The best order of 5 unequal line charges on a ring

5 classical particles move on a circle of radius 1: 2 of kind A (charge q = 1), 2 of kind B (charge q = 2) and 1 of kind C (charge q = 3). A pair at chord distance r adds −qq′ ln r. Find the order in the ground state, and enclose its energy E₀.

Bounds, including the cost of other orders, are rounded outwards (lower ones down, upper ones up), and the closest rival's energy down and its slack up. Percentages come from the printed bounds.

Clusters first. Each pair is best off diametrically opposite, which gives AA 1 × (−0.6931), AB 4 × (−1.3863), AC 2 × (−2.0794), BB 1 × (−2.7726), BC 2 × (−4.1589). So E₀ ≥ −21.49. The sum of a triple's three such pair energies has the minimum (certified as below) AAB −2.807 (×2), AAC −4.038 (×1), ABB −4.499 (×2), ABC −6.301 (×4), BBC −8.859 (×1). Each pair lies in 3 triples, and dividing the total by 3 gives E₀ ≥ −17.58. The 5 clusters of 4, divided by 3, give −15.08.

In a fixed cyclic order a pair's angle θ stays between 0 and 2π, and with r = 2 sin(θ/2) its energy has a second derivative of at least (1/4)qq′. Under shifts δ with Σqδ = 0, the pairs' Taylor terms ½ × (1/4)qq′(δ − δ′)² add up to (9/8)Σqδ², as Σq = 9. So trial angles with net torques G (per radian) bound their whole order by E ≥ E_trial − Σ (2/9)G²/q. Take ABBAC at 0, 63, 142, 205, 283 degrees. For each later particle, a row gives the distance, the pair energy and the torque on that particle, each calculated from the angles.
A₁ | 1.045, −0.088028, 1.632 | 1.891, −1.274251, 0.344 | 1.953, −0.669158, −0.111 | 1.245, −0.657477, −1.886
B₂ | 1.272, −0.962854, 2.426 | 1.891, −1.274251, 0.344 | 1.879, −3.785668, −1.092
B₃ | 1.045, −0.088028, 1.632 | 1.885, −3.804468, 1.062
A₄ | 1.259, −0.690097, 1.852
particle | G | slack
A₁ | 0.021 | 9.8×10⁻⁵
B₂ | −0.046 | 0.00024
B₃ | 0.076 | 0.00064
A₄ | 0.013 | 3.8×10⁻⁵
C₅ | −0.064 | 0.00030
The rows' pair energies sum to −2.688914 − 6.022773 − 3.892496 − 0.690097. The minimum for ABBAC is therefore in [−13.2956, −13.2942].

trial for ABBAC | lower | upper | gap/(Σ_pairs qq′)
equal spacing | −13.44 | −13.19 | 0.81%
equilibrium rounded to 5° | −13.318 | −13.272 | 0.15%
equilibrium rounded to 1° | −13.2956 | −13.2942 | 0.0045%
equilibrium rounded to 0.1° | −13.2949864 | −13.2949776 | 2.8×10⁻⁵%
Here Σ_pairs qq′ = 31. Measured from the final upper bound, the cluster bounds leave 26%, 14% and 5.8%.

The closest rival, ABABC, taken at 0, 62, 124, 186, 282, has the torques −0.025, 0.028, −0.026, −0.026, 0.049, so it can't go below its energy less its slack, −13.2820 − 0.0007 = −13.2827. Certifying all 4 orders (up to rotation and reflection) at their equilibria, in interval arithmetic, took 0.01 s.
rank | order | spacings, each to the nearest degree | E, at least
1 | ABBAC | 63, 80, 63, 77, 77 | −13.2949812
2 | ABABC | 62, 62, 62, 96, 78 | −13.2823
3 | AABBC | 45, 61, 80, 97, 77 | −13.2722
4 | AABCB | 44, 61, 97, 97, 61 | −13.2575
The first equilibrium's energy is at most −13.2949811. So −13.2949812 ≤ E₀ ≤ −13.2949811, and the ground state is ABBAC. Any inequivalent order costs at least 0.012 more, about 0.039% of Σ_pairs qq′.